Weighted Anderson clusters for the spin-(5/2, ½) Heisenberg asymmetric sawtooth chain

Each cell n ∈ ℤ has spins aₙ and bₙ of lengths 5/2 and ½ (ħ = 1), and

H = Σₙ [aₙ·bₙ + 2 bₙ·aₙ₊₁ + 1.5 aₙ·aₙ₊₁].

Bound the ground-state energy per cell, e, by sharing each coupling among its copies in a finite cluster, equally and then optimally.

Gaps come from the printed, rounded bounds.

If the translates of K add up to H, then e is at least K's lowest level. All bounds are verified and rounded outwards. On the consecutive sites a₁, b₁, a₂, equal shares give

K = a₁·b₁ + 2 b₁·a₂ + (3/2) a₁·a₂.

For total spin ½, with a₁ + b₁ of length 2 or 3, the matrix is [[−35/3, √35/24], [√35/24, −175/12]]. The lowest sectors of K begin at −(105 + 2√35)/8 ≈ −14.60402 for total spin ½ (2 multiplets), −(87 + 8√2)/8 ≈ −12.289 for 3/2 (2), −(57 + 6√3)/8 ≈ −8.424 for 5/2 (2) and −(15 + 4√5)/8 ≈ −2.993 for 7/2 (2). So e ≥ −14.605.

On the consecutive sites a₁, b₁, a₂, b₂, a₃ (written a₁…a₃), equal shares give

K = (1/2) (a₁·b₁ + a₂·b₂) + b₁·a₂ + b₂·a₃ + (3/4) (a₁·a₂ + a₂·a₃).

The lowest sectors of K begin at −10.206 for total spin ½ (8 multiplets), −12.048 for 3/2 (16), −13.025 for 5/2 (21) and −11.311 for 7/2 (20). So e ≥ −13.025.

The lowest multiplet has ⟨a₁·b₁⟩ = 1.24 and ⟨a₂·b₂⟩ = 1.08; ⟨b₁·a₂⟩ = −1.60 and ⟨b₂·a₃⟩ = −1.74; ⟨a₁·a₂⟩ = −7.38 and ⟨a₂·a₃⟩ = −7.08. To first order, moving part of a positive coupling to a copy with a higher mean raises the level. Optimizing and rounding gives

K = 0.75 a₁·b₁ + 0.25 a₂·b₂ + 1.5 b₁·a₂ + 0.5 b₂·a₃ + 0.75 a₁·a₂ + 0.75 a₂·a₃.

The lowest sectors of K begin at −10.088 for total spin ½, −11.756 for 3/2, −12.971 for 5/2 and −12.141 for 7/2. So e ≥ −12.971.

Matrix-product states of bond dimension χ give e ≤ −12.029 (χ = 2), −12.408 (χ = 4), −12.481 (χ = 8), −12.502 (χ = 16), −12.508 (χ = 32) and −12.509 (χ = 48). For 7 of the 11 clusters tried, picked by their results, the table has the lower bound with equal shares, that level's total spin, and the bound with optimized shares. A gap is the distance to −12.509 as a fraction of |e| ≈ 12.509.

cluster | spins | states | equal shares | total spin | gap | optimized | gap | time
a₁b₁a₂ | 3 | 72 | −14.605 | ½ | 17% | −14.605 | 17% | 0.01 s
b₁…a₃ | 4 | 144 | −14.605 | 0 | 17% | −14.605 | 17% | 0.01 s
a₁…a₃ | 5 | 864 | −13.025 | 5/2 | 4.1% | −12.971 | 3.7% | 0.08 s
b₁…a₄ | 6 | 1728 | −13.040 | 2 | 4.2% | −12.947 | 3.5% | 0.1 s
b₁…b₄ | 7 | 3456 | −13.939 | 3/2 | 11% | −12.930 | 3.4% | 0.2 s
a₁…a₄ | 7 | 10368 | −13.065 | ½ | 4.4% | −12.913 | 3.2% | 0.5 s
b₁…a₅ | 8 | 20736 | −13.085 | 0 | 4.6% | −12.913 | 3.2% | 2 s

So −12.913 ≤ e ≤ −12.509. The lower bound comes from the row a₁…a₄, whose shares are listed below. On b₁…b₄ optimizing gains 1.009. With the rest kept equal, reweighting aₙ·bₙ alone recovers 91% of the unrounded gain; bₙ·aₙ₊₁ alone, 7%; aₙ·aₙ₊₁ alone, 0.5% (separate gains need not add up).

On a₁…a₄, the rounded shares below, listed from left to right, prove e ≥ −12.913. At the optimum, some state of the lowest level gives all copies of a term one mean. The means are uncertified.

term | copies' means at equal shares | new shares | common mean at the optimum | trial state
aₙ·bₙ | 1.23, 1.13, 1.12 | 0.45, 0.56, −0.01 | 1.145 | 1.105
bₙ·aₙ₊₁ | −1.63, −1.68, −1.74 | 0.87, 0.92, 0.21 | −1.683 | −1.663
aₙ·aₙ₊₁ | −7.68, −6.58, −7.46 | 0.39, 0.75, 0.36 | −7.127 | −6.859

Periodic rings have the uncertified energies per cell −9.2731 for 3 cells (above [−12.913, −12.509]) and −12.9007 for 4 (inside).

With coupling J on aₙ·aₙ₊₁, the cluster a₁…a₃ has these rounded best shares. The upper bounds use χ ≤ 16.

J | equal-share bound | shares of aₙ·bₙ | bₙ·aₙ₊₁ | aₙ·aₙ₊₁ | e ≥ | e ≤
0.375 | −5.142 | 0.55, 0.45 | 1.2, 0.8 | 0.1875, 0.1875 | −5.141 | −5.042
0.75 | −7.697 | 0.65, 0.35 | 1.7, 0.3 | 0.375, 0.375 | −7.687 | −7.454
2.25 | −18.498 | 1, 0 | 1.5, 0.5 | 1.125, 1.125 | −18.395 | −17.699
3 | −24.035 | 1.25, −0.25 | 1.75, 0.25 | 1.5, 1.5 | −23.882 | −22.969